Order of two Bloch levels at Γ in a tetragonal lattice with space group P4₂/ncm

A particle in the infinite continuum has H = −∇² + V, with

V = 0.4 C₁ − 0.4 C₂ − 0.8 C₃
C₁ = cos 2z
C₂ = sin x sin 2z + sin y sin 2z
C₃ = cos x cos y cos 3z

The coordinates are the phases bᵢ·r of the cell's reciprocal basis, so ∇² = ∂x² + ∂y² + 0.25∂z², with energies in units of ħ²b₁²/2m. Reciprocal vectors G = (h, j, l) have integer entries, and |G|² = h² + j² + 0.25l².

At Bloch vector k = (0, 0, 0), sector A is even under (x, y, z) → (y, x, z) and (y + π, −x, −z + π), and odd under (−x + π, y, z + π). Sector B is even under (−x, −y, −z) and (y + π, x + π, −z), and odd under (−x + π, y, z + π). Bound their lowest levels, E_A and E_B, and Δ = E_B − E_A.

Bounds are rounded outwards (lower ones down, upper ones up), and each term in a sum's upper bound is rounded up. Percentages, and bounds on Δ for this V, come from the printed numbers.

Term by term V ≥ −(0.4×1 + 0.4×2 + 0.8×1) = −2, and subdividing the cell proves V ≥ v = −1.16.

Sector A has symmetrized waves of kinetic energy 0.25, 1.25, 2.25, …, of which six are needed.

function | kinetic energy t | mean square
f₁ = sin z | 0.25 | 1/2
f₂ = sin x cos z + sin y cos z | 1.25 | 1/2
f₃ = sin 3z | 2.25 | 1/2
f₄ = cos x cos y sin 2z | 3 | 1/8
f₅ = sin x cos 3z + sin y cos 3z | 3.25 | 1/2
f₆ = cos x cos y sin 4z | 6 | 1/8

C₁f₁ = −(1/2) f₁ + (1/2) f₃
C₂f₁ = (1/2) f₂ − (1/2) f₅
C₃f₁ = −(1/2) f₄ + (1/2) f₆
Vf₁ = −0.2 f₁ − 0.2 f₂ + 0.2 f₃ + 0.4 f₄ + 0.2 f₅ − 0.4 f₆

So f₁ has energy θ = 0.25 − 0.2 = 0.05, and squared couplings (after normalization) w₂ = 0.2² = 0.04, w₃ = 0.2² = 0.04, w₄ = 0.4²/4 = 0.04, w₅ = 0.2² = 0.04 and w₆ = 0.4²/4 = 0.04. W = V − v is nonnegative with mean 0.96 in f₁, so Cauchy–Schwarz gives W ≥ |Wf₁⟩⟨Wf₁|/⟨f₁, Wf₁⟩ (Aronszajn). This rank-one term lifts the lowest level of −∇² + v from −0.91 to at least E, for any E between that and the next level, 0.09, at which Σ w/(t + v − E) ≤ 0.96²/(E + 0.91) − 0.96. At E = −0.15 the left side is 0.04/0.24 + 0.04/1.24 + 0.04/1.99 + 0.04/2.24 + 0.04/4.99 ≤ 0.167 + 0.033 + 0.021 + 0.018 + 0.009 = 0.248 and the right is at least 0.252, so E_A ≥ −0.15. V averages 0.2 in f₂, so f₁ + u f₂ has energy (0.05 − 0.4 u + 1.45 u²)/(1 + u²), and u = 0.14 gives E_A ≤ 0.03.

Sector B starts at t = 0.25, 1.25, 2, …, of which six are needed.

function | t | mean square
g₁ = cos z | 0.25 | 1/2
g₂ = sin x sin z + sin y sin z | 1.25 | 1/2
g₃ = cos 3z | 2.25 | 1/2
g₄ = cos x cos y cos 2z | 3 | 1/8
g₅ = sin x sin 3z + sin y sin 3z | 3.25 | 1/2
g₆ = cos x cos y cos 4z | 6 | 1/8

C₁g₁ = (1/2) g₁ + (1/2) g₃
C₂g₁ = (1/2) g₂ + (1/2) g₅
C₃g₁ = (1/2) g₄ + (1/2) g₆
Vg₁ = 0.2 g₁ − 0.2 g₂ + 0.2 g₃ − 0.4 g₄ − 0.2 g₅ − 0.4 g₆

Here θ = 0.25 + 0.2 = 0.45, and w₂ = 0.2² = 0.04, w₃ = 0.2² = 0.04, w₄ = 0.4²/4 = 0.04, w₅ = 0.2² = 0.04 and w₆ = 0.4²/4 = 0.04. Now W has mean 1.36, and E = 0.01 lies between −0.91 and 0.09. The sum is 0.04/0.08 + 0.04/1.08 + 0.04/1.83 + 0.04/2.08 + 0.04/4.83 ≤ 0.500 + 0.038 + 0.022 + 0.020 + 0.009 = 0.589, against 1.36²/0.92 − 1.36 ≥ 0.65, so E_B ≥ 0.01. V averages −0.2 in g₂, so g₁ + u g₂ has energy (0.45 − 0.4 u + 1.05 u²)/(1 + u²), and u = 0.3 gives E_B ≤ 0.39.

So far −0.02 ≤ Δ ≤ 0.54, which leaves the order open. Now let P project on a sector's n functions of least kinetic energy, listed above or not. Ritz's upper bound ignores the rest. Schur's lower bound keeps the couplings to them, but lowers V to −1.16 among them. Aronszajn's lowers W = V + 1.16 ≥ 0 to WP(PWP)⁻¹PW, and also bounds the second level, which Temple's inequality needs.

sector | n | Ritz (upper) | Schur | Aronszajn | Temple | (upper − best lower)/splitting | time
A | 1 | 0.05 | −0.18 | −0.15 | −1.00 | 57% | 4 ms
A | 4 | 0.009 | −0.046 | −0.042 | −0.095 | 14% | 4 ms
A | 9 | −0.0205 | −0.0301 | −0.0297 | −0.0556 | 2.6% | 4 ms
A | 20 | −0.028202 | −0.028289 | −0.028287 | −0.028902 | 0.024% | 5 ms
A | 44 | −0.02827950 | −0.02828039 | −0.02828039 | −0.02829205 | 0.00025% | 8 ms
B | 1 | 0.45 | −0.02 | 0.01 | no bound | 125% | 4 ms
B | 3 | 0.39 | 0.25 | 0.28 | 0.05 | 31% | 4 ms
B | 7 | 0.3329 | 0.3228 | 0.3231 | 0.2680 | 2.8% | 4 ms
B | 16 | 0.32542 | 0.32481 | 0.32483 | 0.31842 | 0.17% | 4 ms
B | 38 | 0.3248954 | 0.3248875 | 0.3248876 | 0.3247357 | 0.0022% | 7 ms
B | 87 | 0.32488819 | 0.32488817 | 0.32488817 | 0.32488790 | 5.7×10⁻⁶% | 15 ms

Hence 0.35316767 ≤ Δ ≤ 0.35316858, and A is lower. Among all the levels at this k (uncertified), E_A is band 2 and E_B is band 3.

First-order perturbation theory gives Δ = 0.4. Second order gives 0.05 − 0.04/1 − 0.04/2 − 0.04/2.75 − 0.04/3 − 0.04/5.75 ≈ −0.0448 for A, which is provably too low, by about 4.7% of |Δ|. For B it gives 0.45 − 0.04/1 − 0.04/2 − 0.04/2.75 − 0.04/3 − 0.04/5.75 ≈ 0.3552, which is provably too high, by about 8.6% of |Δ|.

With λV in place of V, second order predicts Δ ≈ 0.4 λ.

λ | predicted | certified Δ
−1 | −0.400 | [−0.357, −0.356]
0.25 | 0.100 | [0.0993, 0.0994]
0.5 | 0.200 | [0.194, 0.195]
1 | 0.400 | [0.353, 0.354]
2 | 0.800 | [0.471, 0.472]
4 | 1.60 | [0.362, 0.363]